Weighted clusters for the spin-1/2 ring-exchange model on the bilayer square lattice, J = (1, 1), K = 0.05

Spins 1/2 sit on the infinite bilayer square lattice. Its 2D cell has two sites (A1, A2), and A1(1,0) is A1 shifted by (1,0) cells. Each cell's five bonds form two symmetry classes:
class 1, J₁ = 1: A1–A1(1,0), A1–A1(0,1), A2–A2(1,0), A2–A2(0,1) (in a layer, making separate nets)
class 2, J₂ = 1: A1–A2 (rungs, making dimers)
H = Σ J Sᵢ·Sⱼ + K Σ R counts each bond once, with K = 0.05 and ħ = 1. Each cell has a term R on the rings A1–A1(0,1)–A1(1,1)–A1(1,0) and A2–A2(0,1)–A2(1,1)–A2(1,0). It is the cyclic permutation of the four spins plus its inverse. Bound the ground-state energy per site, e.

Bounds are rounded outwards (lower ones down, upper ones up). Unless stated otherwise, gaps and percentages come from the printed numbers.

Let c₁, c₂ be the means of ⟨S·S⟩ over each class and r that of ⟨R⟩ over the rings. Then e = 2c₁ + 0.5 c₂ + 0.05 r. One bond has S·S = −3/4, 1/4 at total spin 0, 1, with levels −0.75, 0.25. R lies between −2 and 2. Term by term, e ≥ −(5/2) × 0.75 − 0.1 = −1.9750.

Any state bounds e from above. These repeat a unit along the given cell vectors, perhaps with commuting or disjoint gates on top, so that interval arithmetic can evaluate them on the infinite lattice.
optimized unit | repeated by | e ≤
four unentangled spins | (1,1) (1,−1) | −0.625 + 10⁻⁶
one 16-site cluster | (2,−2) (1,3) | −0.7317
one 16-site cluster joined by four 4-site gates | (2,2) (2,−2) | −0.7724

For Anderson's cluster bound, spread one cell's total couplings, 4 for c₁, 1 for c₂ and 0.1 for r, over the matching terms in a cluster, to make an operator W. Averaged over its symmetry copies, ⟨W⟩ = 2e in the ground state, so e ≥ λ/2 for its lowest eigenvalue λ. The weights can be tuned, and other terms added with weights that cancel over equivalent places, since neither changes that average. These are six of 40 clusters tried with tuned weights, each the best trade-off of bound and simplicity in its size range, except III, picked as a weaker contrast:
I, a class-1 bond with five of its eight neighbours: A1, A1(1,0), A1(0,1), A1(0,−1), A1(1,1), A1(1,−1), A2
II, A1 with its five neighbours and two further sites: A1, A1(−1,0), A1(1,0), A1(0,1), A1(0,−1), A2, A1(−1,1), A1(−1,−1)
III, a class-1 square with four of its twelve neighbours: A1, A1(1,0), A1(1,1), A1(0,1), A2, A2(1,0), A2(0,1), A2(1,1)
IV, a class-1 square with seven of its twelve neighbours: A1, A1(1,0), A1(1,1), A1(0,1), A2(0,1), A2, A2(1,1), A1(−1,0), A1(1,2), A1(−1,1), A1(0,2)
V, a class-1 square with nine of its twelve neighbours: A1, A1(1,0), A1(1,1), A1(0,1), A2(0,1), A2, A2(1,1), A1(−1,0), A1(1,2), A1(−1,1), A1(0,2), A1(0,−1), A1(2,1)
VI, a class-1 square with its twelve neighbours: A1, A1(1,0), A1(1,1), A1(0,1), A2, A2(1,0), A2(0,1), A2(1,1), A1(−1,0), A1(0,−1), A1(2,0), A1(1,−1), A1(−1,1), A1(0,2), A1(2,1), A1(1,2)

The table has certified lower bounds on e, with the number of free weights in brackets. The gap is from a row's best bound to the best trial state's energy, relative to 0.7849, that state's depth below the infinite-temperature energy 0.0125.
cluster | sites | bonds by class | equal weights | tuned weights | added pair terms | added four-site terms | gap | seconds
I | 7 | 7+1 | −1.0338 | −0.9247 (3) | −0.9240 (6) | −0.9240 (20) | 19% | 0.1
II | 8 | 8+1 | −0.9860 | −0.8703 (4) | −0.8693 (11) | −0.8683 (64) | 12% | 0.3
III | 8 | 8+4 | −0.9785 | none free | none free | none free | 26% | <0.1
IV | 11 | 12+3 | −0.9422 | −0.8640 (7) | −0.8486 (22) | not run | 9.7% | 0.7
V | 13 | 14+3 | −0.9056 | −0.8452 (8) | −0.8230 (32) | not run | 6.4% | 2
VI | 16 | 20+4 | −0.9216 | −0.8378 (5) | −0.8216 (11) | not run | 6.3% | 17
On VI, tuned weights close 56% of the gap from −0.9216 and added pair terms 11%. The 7 sites of I beat the 8 of III by 0.0545.

Number the sites of VI from 1 to 16. Each row's terms share its weight evenly.
for | terms | equal weight | mean in a ground state of that W | tuned weight
c₁ | 1–2, 1–4, 2–3, 3–4 | 0.8 | −0.274 | 2.08
c₁ | 1–9, 1–10, 2–11, 2–12, 3–15, 3–16, 4–13, 4–14 | 1.6 | −0.287 | 1.7
c₁ | 5–6, 5–7, 6–8, 7–8 | 0.8 | −0.351 | 0.16
c₁ | 9–13, 10–12, 11–15, 14–16 | 0.8 | −0.602 | 0.06
c₂ | 1–5, 2–6, 3–8, 4–7 | 1 | −0.433 | 1
r | 1–4–3–2 | 1/60 | −0.005 | 0.05
r | 2–3–15–11, 4–14–16–3, 9–13–4–1, 10–1–2–12 | 1/15 | 0.373 | 0.04
r | 5–7–8–6 | 1/60 | 0.338 | 0.01
Equal weights let c₁ be −0.602 on 9–13 but −0.274 on the equivalent 1–2. Tuning gives these two terms the weights 0.015 and 0.52, and both means become −0.332 in a mixture of the tuned W's lowest states. For total Sᶻ = 0, 1, 2, 3, 4, W's lowest levels are −1.6756, −1.6588, −1.6236, −1.5661, −1.4762, and no other sector goes below the least of them. With these rounded weights, interval Cholesky factorization proves W ≥ −1.6757, so e ≥ −0.8379. The table's −0.8378 comes from a separate certificate, with the weights tuned to seven decimals.

That optimum still tells apart operators that the lattice makes equivalent. Added terms equalize the sets (a), (b) and (c) in turn, each the best of up to four tried, using five of the six further free weights.
set | added terms | mean just before its turn | weight
(a) | S·S on 1–3, 2–4 | 0.212 | 0.8313
(a) | S·S on 1–12, 1–13, 2–10, 2–15, 3–11, 3–14, 4–9, 4–16 | 0.232 | −0.953
(a) | S·S on 5–8, 6–7 | 0.233 | 0.2796
(a) | S·S on 9–10, 11–12, 13–14, 15–16 | 0.249 | −0.1579
(b) | S·S on 1–15, 1–16, 2–13, 2–14, 3–9, 3–10, 4–11, 4–12 | −0.231 | 0.5071
(b) | S·S on 9–12, 9–14, 10–11, 10–13, 11–16, 12–15, 13–16, 14–15 | −0.256 | −0.5071
(c) | S·S on 1–8, 2–7, 3–5, 4–6 | −0.226 | 0.3499
(c) | S·S on 5–12, 5–13, 6–10, 6–15, 7–9, 7–16, 8–11, 8–14 | −0.264 | −0.3499
The eight earlier weights are now 2.153, 1.7219, 0.1512, −0.0261, 1, 0.0331, 0.0602, 0.0067. With this rounding, W ≥ −1.6436, so e ≥ −0.8218, a gain of 0.0161. With unrounded weights, the three steps bring 74%, 8% and 18% of the gain. The table's −0.8216 comes from a separate certificate, with all eleven free weights tuned to seven decimals.

The best lower bound is the table's entry for VI with added pair terms, whose certificate isn't printed. So −0.8216 ≤ e ≤ −0.7724, which is 0.1474 to 0.1966 below the unentangled state's −0.625. Diagonalizing 20 sites with periods (3,−1) (1,3) gives an uncertified −0.8166.
uncertified mean | optimum of cluster VI | best trial state | difference × coefficient in e
c₁ | −0.3254 | −0.3064 | 0.0380
c₂ | −0.3520 | −0.3308 | 0.0106
r | 0.1044 | 0.1131 | 0.0004
The last column adds up to 0.0490, which differs from cluster VI's gap of 0.0492 owing to rounding.

Retuning cluster V, without added terms, at other values of K gives these bounds, beside its uncertified means:
K | e ≥ | c₁ | c₂ | r
−0.55 | −1.2524 | −0.31 | −0.18 | 1.00
−0.35 | −1.0671 | −0.33 | −0.23 | 0.84
−0.15 | −0.9216 | −0.34 | −0.29 | 0.60
0.25 | −0.9125 | −0.28 | −0.35 | −0.73
0.45 | −1.1133 | −0.22 | −0.23 | −1.24
0.85 | −1.6759 | −0.18 | −0.13 | −1.47
Used as a trial state at another K, the original ground state has energy e + (r)(K − 0.05), which can't be below that row's bound. Since e ≤ −0.7724, K = 0.25 gives r ≥ (−0.9125 + 0.7724)/0.2 ≥ −0.701 and K = −0.35 gives r ≤ (−1.0671 + 0.7724)/(−0.4) ≤ 0.737.